Stark shift of 2,2-difluoroaziridine at 10 kV/cm

Treat 2,2-difluoroaziridine (SMILES FC1(F)CN1) as a rigid rotor with principal axes a, b and c, ignoring nuclear spin and any torsion or inversion (whose tunnelling can average away a component of a real dipole). Its calculated dipole (B3LYP/def2-SVPD) is 2.01 D along the a axis, 1.23 D along the b axis and 0.84 D along the c axis. With no angular momentum about the field, a state is a function of the field's direction n = (x, y, z) in the frame (a, b, c). In GHz, with its rounded rotational constants, a coupling of 0.5034 per D·kV/cm and L = −i n×∇ on the unit sphere,

H = 7.57 L_x² + 5.77 L_y² + 4.34 L_z² − 10.1x − 6.2y − 4.2z.

Bound its lowest eigenvalue E, and how well 10 kV/cm orients the dipole. All claims are about this model, not about experiment.

Bounds, including derived ones and any figure marked "at least", are rounded outwards (lower ones down, upper ones up), and the field term's minimum is rounded down. Gaps and percentages come from the printed bounds.

The field term alone gives E ≥ −12.5734. To use the kinetic energy, take Barta's bound E ≥ min Hψ/ψ with ψ = exp(k·n). The linear part of this local energy is (10.11k_x − 10.1)x + (11.91k_y − 6.2)y + (13.34k_z − 4.2)z, and the rest is −7.57(n×k)_x² − 5.77(n×k)_y² − 4.34(n×k)_z². Cancelling the linear part, with k ≈ (0.999, 0.521, 0.315), proves E ≥ −8.46. The better choice k = (0.645, 0.35, 0.22) has

Hψ/ψ ≈ −3.579x − 2.032y − 1.265z − 0.811x² + 1.96xy + 1.638xz − 2.172y² + 1.166yz − 3.328z².

Add 3.66(x² + y² + z² − 1), which is zero, and complete the squares:

2.849(x + 0.3439y + 0.2874z − 0.6281)² + 1.151(y + 0.2618z − 0.3478)² + 0.01804(z − 0.75)² − 4.933.

Done in exact fractions, this gives E ≥ −4.94.

From above, k = (0.8, 0.43, 0.26) has |⟨n⟩| = coth 2|k| − 1/(2|k|) = 0.517508, with |k| = 0.944722, and energy (0.517508/0.944722)(5.055·0.8² + 5.955·0.43² + 6.67·0.26² − 10.1·0.8 − 6.2·0.43 − 4.2·0.26). Hence E ≤ −3.862.

For a convergent ladder, keep the spherical harmonics up to J, and within the rest replace the field term by its minimum, about −12.5734. That lowers H and leaves only shell J + 1 coupled; higher shells lie above 4.34(J + 2)(J + 3) − 12.5734. At J = 0 the coupled levels solve E = −10.1²/[3(−2.46 − E)] − 6.2²/[3(−0.66 − E)] − 4.2²/[3(0.77 − E)], and the bound is the least of all these.

J | lower | Ritz (upper) | gap/|E| | time
0 | −8.3 | 0 | 213% | 4 ms
1 | −4.04 | −3.64 | 10% | 5 ms
2 | −3.8967 | −3.8911 | 0.14% | 5 ms
3 | −3.895651 | −3.895622 | 0.00074% | 5 ms
4 | −3.8956475 | −3.8956474 | 2.6×10⁻⁶% | 7 ms

So the exponentials miss E by 27% from below and 0.86% from above, and the ladder passes them at J = 1 and J = 2. Second-order perturbation theory, −(10.1²/10.11 + 6.2²/11.91 + 4.2²/13.34)/3 = −4.880, is too low by at least 0.98. Harmonic libration about the field, with quanta 10.76 and 12.59, gives half their sum less 12.5734, or −0.898, too high by at least 2.9. Taken alone, the dipole along a gives [−2.8130, −2.8129], the dipole along b gives [−1.0140, −1.0139] and the dipole along c gives [−0.43067, −0.43066]; their sum is too low by at least 0.36.

E is concave in the field, and its slope against the relative field is −√(10.1² + 6.2² + 4.2²)⟨cos⟩, for the angle between dipole and field. At 9.9 and 10.1 kV/cm it is at least −3.83048 and −3.96114, against at most −3.89564 midway. So (−3.83048 + 3.89564)/0.01 ≤ √(10.1² + 6.2² + 4.2²)⟨cos⟩ ≤ (−3.89564 + 3.96114)/0.01, and for 2,2-difluoroaziridine ⟨cos⟩ lies in [0.5182, 0.5210]. The last Ritz state has ⟨n⟩ = (0.441, 0.237, 0.146), uncertified, for a dipole along (0.803, 0.493, 0.334). The next eigenvalue of this H, 10.11 above E without a field, lies in [9.626283, 9.626286] by the last row's matrices, which is 13.5219 to 13.5220 above it.

Gaps and ratios use the printed bounds unless stated. Intermediate decimals and uncertified values are each rounded from full precision. The comparisons with E use the table's best bounds, which are tighter than the worked exponentials'.